17 strictly correlated electrons in a dome-shaped cloud

In continuous three-dimensional space, 17 electrons have a density ρ ∝ √(1 − r²/4) for r < 2. Pairs at distance d repel with w = 1/d. V is the least mean repulsion of any plan, a joint distribution of the 17 positions with density ρ.

Bounds on V are rounded outwards (lower ones down, upper ones up), and percentages come from the printed numbers unless stated otherwise.

A first bound uses only ∫r²ρ = 17·2 = 34. As Σ_{i<j} d² = 17Σ|r_i|² − |Σr_i|², the mean d² of the 136 pairs is at most (1/8)·34 = 4.25, and since w is falling and convex in d², V is at least 136 times w at that d²: V ≥ 65.9.

Upper bounds. The mean number N(r) within r is 1, 2, … at r = 0.659, 0.837, 0.964, 1.07, 1.16, 1.24, 1.31, 1.38, 1.45, 1.51, 1.57, 1.63, 1.69, 1.75, 1.82, 1.89. Cut ρ into 1700 thin shells of equal weight, deal them into 100 equally likely configurations, optimize each one's angles and rotate it at random. Placing electrons at N(r) = t, 1 + t, 2 + t, … for 0 < t < 1 gives V ≤ 76.345, the zigzag t, 2 − t, 2 + t, 4 − t, 4 + t, … gives 76.295, and annealing the deal gives 76.273 (10 s).

Lower bounds. Suppose w ≥ g = u(r) + u(r′) + Σ_{l≤L} K_l(r, r′) P_l(cos θ) at all radii and mutual angles θ, where each kernel K_l is positive semidefinite. Summed over all pairs and self-pairs, its term is a sum of squared multipole moments, which average at least those of ρ (zero for l > 0). So V ≥ 16∫ρu + ½∬ρρK₀ − ½Σ∫ρK_l(r, r). A semidefinite program finds g in 20 radial splines, and interval arithmetic checks it everywhere, lowering it slightly where needed. Gaps to the best plan are relative to its repulsion:
L | unknowns | V ≥ | gap | time | g at r = r′ = 1.4
0 | 210 | 52.482 | 31% | 4 s | 0.357
1 | 420 | 69.821 | 8.5% | 5 s | 0.504 + 0.221 cos θ
2 | 630 | 73.785 | 3.3% | 7 s | 0.551 + 0.297 cos θ + 0.103 P₂
3 | 840 | 75.649 | 0.82% | 7 s | 0.584 + 0.362 cos θ + 0.180 P₂ + 0.069 P₃
4 | 1050 | 76.096 | 0.23% | 8 s | 0.600 + 0.393 cos θ + 0.223 P₂ + 0.104 P₃ + 0.031 P₄
6 | 1470 | 76.196 | 0.10% | 12 s | 0.609 + 0.411 cos θ + 0.247 P₂ + 0.127 P₃ + 0.050 P₄ + 0.012 P₅
8 | 1890 | 76.197 | 0.10% | 17 s | 0.609 + 0.411 cos θ + 0.248 P₂ + 0.127 P₃ + 0.050 P₄ + 0.012 P₅
Terms of g under 0.0005 in size are left out.

So 76.197 ≤ V ≤ 76.273. What follows is uncertified. In the best plan, multipole fluctuations account for 7% of the unrounded gap (l = 2), 4% (l = 3), 4% (l = 4) and 4% (l = 5). The rest is any other l, w − g on the plan's pairs, and discretization.

The bound's derivative approximates the Kantorovich potential v = δV/δρ; a trap −v would balance the repulsion. The last three columns are averages over the best plan, for an electron at r and for the count within r:
r | N(r) | ρ | v − v(1.9) | r² × outward force | distance to nearest neighbour | count's variance
0.38 | 0.20 | 0.85 | 4.49 | 0.18 | 1.1 | 0.2
0.55 | 0.59 | 0.83 | 4.22 | 0.56 | 1.1 | 0.2
0.89 | 2.39 | 0.77 | 3.42 | 2.26 | 1.2 | 0.6
1.1 | 4.34 | 0.72 | 2.76 | 4.08 | 1.2 | 0.7
1.2 | 5.51 | 0.69 | 2.41 | 5.07 | 1.1 | 0.9
1.4 | 8.28 | 0.62 | 1.70 | 7.03 | 1.2 | 0.9
1.5 | 9.85 | 0.57 | 1.35 | 7.98 | 1.2 | 1.1
1.6 | 11.49 | 0.52 | 0.996 | 8.87 | 1.2 | 0.7
1.7 | 13.15 | 0.45 | 0.653 | 9.72 | 1.3 | 1.4
1.8 | 14.75 | 0.38 | 0.323 | 10.48 | 1.3 | 1.9
1.9 | 16.15 | 0.27 | 0 | 11.13 | 1.3 | 0.8

How closely the rounded series for g follow w at r = r′ = 1.4 (rounded and not yet lowered, they can slightly exceed it):
θ | w | L = 1 | L = 2 | L = 4 | L = 8
15° | 2.736 | 0.717 | 0.931 | 1.285 | 1.372
30° | 1.380 | 0.695 | 0.873 | 1.114 | 1.160
45° | 0.933 | 0.660 | 0.787 | 0.903 | 0.914
60° | 0.714 | 0.615 | 0.687 | 0.714 | 0.715
75° | 0.587 | 0.561 | 0.587 | 0.581 | 0.584
90° | 0.505 | 0.504 | 0.500 | 0.500 | 0.504
105° | 0.450 | 0.447 | 0.433 | 0.450 | 0.450
120° | 0.412 | 0.394 | 0.390 | 0.412 | 0.413
150° | 0.370 | 0.313 | 0.358 | 0.366 | 0.371
180° | 0.357 | 0.283 | 0.357 | 0.357 | 0.357

Each program's dual is a relaxed pair distribution. In any plan 17 + 2⟨Σ_{i<j} P_l(cos θ)⟩ is a mean square, but these distributions need to keep it nonnegative only for l ≤ L:
l | L = 1 | L = 2 | L = 4 | L = 8 | plan
1 | 0.2 | 0.1 | 0.02 | 0.02 | 0.02
2 | −115 | 1.0 | 0.7 | 0.6 | 0.8
3 | 41 | −110 | 2.2 | 2.8 | 2.8
4 | 110 | 113 | 0.7 | 1.0 | 0.5
5 | −11 | 9 | −34 | 0.5 | 1.3
6 | −54 | 84 | 96 | 29 | 42